Quantum bond vibrations in a C₂₅H₁₅ skeleton with six six-membered rings

In a Su–Schrieffer–Heeger model without Coulomb terms, 25 π electrons in all, each of spin ½, move on 25 carbon atoms, bonded along 1–2–3–4–5–6–7–8–9–10–11–12–13–14–1, 4–13, 5–10, 7–18–19–20–21–22–23–24–25–16–17–18, 8–15–16, 17–22. The one-electron matrix h has −t on each of the 30 bonds, and each t is the coordinate of its own untruncated oscillator, with the potential (t − 1)²/κ and the quantum ω. In units of an unstrained bond's hopping, κ = 1 and ω = 0.2. Enclose the ground energy E, counted from the free oscillators' zero-point energy.

Bounds are rounded outwards (lower ones down, upper ones up), and both terms of a bond's energy are rounded so as to lower it. The tables' gaps come from the printed numbers.

At t = 1, det(x + h) = x(x − 1)²(x + 1)²(x²⁰ − 28x¹⁸ + 333x¹⁶ − 2206x¹⁴ + 8971x¹² − 23251x¹⁰ + 38548x⁸ − 39842x⁶ + 24090x⁴ − 7472x² + 873). The occupied Hückel levels are −2.563, −2.376, −2.019, −1.760, −1.672, −1.433, −1.291, −1.121, −1.000, −1.000, −0.753, −0.523, 0, the last singly, which give −35.022. A Lewis structure that doubles 2–3, 4–5, 6–7, 8–15, 9–10, 11–12, 13–14, 16–25, 17–22, 18–19, 20–21, 23–24, at t = 2, gives E ≤ −12·3 = −36.

At any geometry the electrons' energy is at least −tr|X|, with X = h − μ, and tr|X| ≤ tr(A + XA⁻¹X)/2 for every matrix A > 0. That is quadratic in the t's, so H lies above a set of softened harmonic oscillators. For μ = 0 and a diagonal A, each atom adds −A/2. A bond gains −ct², with c the mean of 1/A on its two atoms, and its ground energy is −c/(1 − κc) + (ω/2)(√(1 − κc) − 1).
A = 2.6, as in McClelland's bound, gives E ≥ −25·1.3 − 30(0.625 + 0.0216) = −51.898. Better, take A = 2.4 on the 15 atoms with two bonds and 2.8 on the ten atoms with three bonds:
eight bonds of type 2–2: c = 5/12, 1 − κc = 7/12, energy −0.7143 − 0.0237
14 bonds of type 2–3: c = 65/168, 1 − κc = 103/168, energy −0.6311 − 0.0217
eight bonds of type 3–3: c = 5/14, 1 − κc = 9/14, energy −0.5556 − 0.0199
So E ≥ −(15·2.4 + 10·2.8)/2 − 8·0.738 − 14·0.6528 − 8·0.5755 = −51.6472.

From above, relaxing the bonds to t = 1 + κp, with p the bond order, moves the levels to −3.98, −3.72, −3.22, −2.84, −2.66, −2.31, −2.06, −1.79, −1.61, −1.57, −1.26, −0.97, 0, at an elastic cost of 10.486. From the unrounded levels, that determinant gives E ≤ −45.467, and mixing in states with one phonon and one electron–hole pair gives E ≤ −45.703 (60 ms). The tables give upper minus lower bound relative to the upper bound's gain over Hückel, here 10.681. The choice A = |X|, with μ at the Fermi level, makes the inequality exact at one geometry, but here μ lies on the half-filled level, so |X| is singular. The first two rows are worked above, and the last bound is a separate certificate with a full matrix A.
A | E ≥ | gap
a number | −51.898 | 58%
by number of bonds | −51.6472 | 56%
optimized (20 ms) | −46.732 | 9.6%

The optimized A leaves frequencies of 0.38 to 0.80 times ω. Against the determinant it loses 1.265, 20% of that in the potential's minimum and 80% in zero-point energy, while the phonon admixture gains 0.236. Uncertified:
bonds | relaxed t | mean t in the lower bound
1–2 | 1.60 | 1.60
1–14, 2–3 | 1.72 | 1.70
3–4, 13–14 | 1.58 | 1.57
4–5 | 1.42 | 1.42
4–13 | 1.58 | 1.56
5–6 | 1.62 | 1.60
5–10 | 1.52 | 1.51
6–7 | 1.66 | 1.64
7–8 | 1.49 | 1.48
7–18 | 1.40 | 1.40
8–9 | 1.57 | 1.56
8–15, 16–25 | 1.56 | 1.55
9–10 | 1.65 | 1.63
10–11 | 1.42 | 1.44
11–12 | 1.84 | 1.81
12–13 | 1.43 | 1.44
15–16 | 1.59 | 1.57
16–17 | 1.48 | 1.47
17–18 | 1.55 | 1.54
17–22, 22–23 | 1.54 | 1.53
18–19 | 1.63 | 1.61
19–20 | 1.63 | 1.62
20–21 | 1.71 | 1.69
21–22 | 1.54 | 1.54
23–24 | 1.68 | 1.67
24–25 | 1.66 | 1.65

one change | range of relaxed t | E ≥, optimized A | E ≤ | gap
ω = 0.03 | as above | −45.818 | −45.507 | 3.0%
ω = 0.3 | as above | −47.226 | −45.802 | 13%
ω = 0.5 | as above | −48.163 | −45.977 | 20%
ω = 1 | as above | −50.330 | −46.325 | 35%
κ = 0.1 | 1.04 to 1.08 | −36.284 | −36.098 | 17%
κ = 0.2 | 1.09 to 1.16 | −37.479 | −37.172 | 14%
κ = 0.3 | 1.13 to 1.24 | −38.658 | −38.243 | 13%
κ = 1.2 | 1.47 to 2.02 | −49.010 | −47.829 | 9.2%
κ = 1.5 | 1.57 to 2.30 | −52.420 | −51.018 | 8.8%